Quantum Max Cut on a graph with 7 vertices and 13 edges

On 7 qubits, hᵢⱼ = (1 − SWAPᵢⱼ)/2 projects on a singlet. Bound the top eigenvalue λ of Σ hᵢⱼ over the 13 edges 1–2, 1–6, 2–3, 2–4, 2–5, 3–4, 3–5, 3–6, 4–5, 4–6, 5–6, 5–7, 6–7.

Bounds are rounded outwards (lower ones down, upper ones up). Percentages come from the printed bounds, and the share of λ that the matching achieves is rounded down.

Any state's score bounds λ from below. A maximum cut, {1,3,4,7} | {2,5,6}, misses 2–5, 3–4, 5–6, and scores 10/2 as a product state. Singlets on the matching 2–4, 3–6, 5–7 leave 1/4 on the other edges, and score 3 + 10/4 = 5.5.

From above, a star of d edges has Σh ≤ (d+1)/2, so the positive parts of 2⟨h⟩ − 1 form a fractional matching. Its dual, yᵢ + yⱼ ≥ 1 with y = 1/2 on every vertex, gives λ ≤ (13 + 3.5)/2 = 8.25.

Squares of Hermitian operators are nonnegative, and expand by h² = h and {hᵢⱼ, hᵢₖ} = (hᵢⱼ + hᵢₖ − hⱼₖ)/2. Images are under (3 4).
  (3 − 2(h₁₂ + h₁₆))² = 9 − 6(h₁₂ + h₁₆) − 2h₂₆, weight 23
  (6 − 3(h₁₂ + h₂₃ + h₂₄) − 2h₂₅)² = 36 − 15(h₁₂ + h₂₃ + h₂₄) − 11h₂₅ − 4.5(h₁₃ + h₁₄ + h₃₄) − 3(h₁₅ + h₃₅ + h₄₅), weight 11
  (8 − 4(h₂₃ + h₃₅ + h₃₆) − 5h₃₄)² = 64 − 22(h₂₃ + h₃₅ + h₃₆) − 25h₃₄ − 10(h₂₄ + h₄₅ + h₄₆) − 8(h₂₅ + h₂₆ + h₅₆), weight 3, 2 images
  (6 − 2(h₂₅ + h₅₆) − 3(h₃₅ + h₄₅ + h₅₇))² = 36 − 9(h₂₅ + h₅₆) − 12(h₃₅ + h₄₅ + h₅₇) − 3(h₂₃ + h₂₄ + h₂₇ + h₃₆ + h₄₆ + h₆₇) − 2h₂₆ − 4.5(h₃₄ + h₃₇ + h₄₇), weight 15
  (9 − 4(h₁₆ + h₃₆ + h₄₆) − 3h₆₇)² = 81 − 34(h₁₆ + h₃₆ + h₄₆) − 27h₆₇ − 8(h₁₃ + h₁₄ + h₃₄) − 6(h₁₇ + h₃₇ + h₄₇), weight 5
  (3 − 2(h₅₆ + h₅₇ + h₆₇))² = 9 − 6(h₅₆ + h₅₇ + h₆₇), weight 21
The weighted sum is ≥ 0, with constant 23×9 + 11×36 + 2×3×64 + 15×36 + 5×81 + 21×9 = 2121. Dropping non-edges, each coefficient of −h should reach 307:
  1–2: 23×6 + 11×15 = 303, short by 4
  1–6: 23×6 + 5×34 = 308
  2–3, 2–4: 11×15 + 3×22 + 3×10 + 15×3 = 306, short by 1 each
  2–5: 11×11 + 2×3×8 + 15×9 = 304, short by 3
  3–4: 11×4.5 + 2×3×25 + 15×4.5 + 5×8 = 307
  3–5, 4–5: 11×3 + 3×22 + 3×10 + 15×12 = 309
  3–6, 4–6: 3×22 + 3×10 + 15×3 + 5×34 = 311
  5–6: 2×3×8 + 15×9 + 21×6 = 309
  5–7: 15×12 + 21×6 = 306, short by 1
  6–7: 15×3 + 5×27 + 21×6 = 306, short by 1
Since h ≤ 1, λ ≤ (2121 + 11)/307 < 6.9447.

Diagonalization certifies 6.51339 ≤ λ ≤ 6.51340. Measured from the lower end, the stars are 27% off and these squares 6.6%. At level k of a hierarchy, a semidefinite program finds the best sum of squares of degree-k polynomials in Paulis or swaps:
  Pauli level 1 (16 moments): λ ≤ 8.5371, 31% off
  swap level 1 (81 moments): λ ≤ 6.5300, 0.26% off
  Pauli level 2 (81 moments): λ ≤ 6.5224, 0.14% off
  swap level 2 (141 moments, 0.8 s): λ ≤ 6.51340, <0.001% off

Uncertified ⟨h⟩ at swap level 1 (in brackets, the top eigenstate), for one edge of each symmetry class: 0.75 (0.73) on 1–2, 0.64 (0.65) on 1–6, 0.59 (0.61) on 2–3, 0.16 (0.12) on 2–5, 0.11 (0.00) on 3–4, 0.56 (0.59) on 3–5, 0.60 (0.62) on 3–6, 0.07 (0.06) on 5–6, 0.79 (0.78) on 5–7, 0.52 (0.54) on 6–7. The relaxation puts 7.572 on the 21 pairs within {1…7}, where a total spin ≥ 1/2 allows (7 − 1)(7 + 3)/8 = 7.5. That constraint alone gives 6.5248, closing 31% of the gap.

Total spin 7/2 scores 0. For each lower total spin S, the top eigenvalue, and its bound from swap level 1 with ⟨hS²⟩ = S(S+1)⟨h⟩ imposed:
  S = 5/2, irrep [6,1], dimension 7 − 1 = 6: 3.289; bound 3.289
  S = 3/2, irrep [5,2], dimension 21 − 7 = 14: 5.533; bound 5.537
  S = 1/2, irrep [4,3], dimension 35 − 21 = 14: 6.513; bound 6.522
Only S = 1/2 has a bound reaching λ.

By the printed squares alone, the matching achieves 5.5/6.9447 ≥ 79.1% of λ.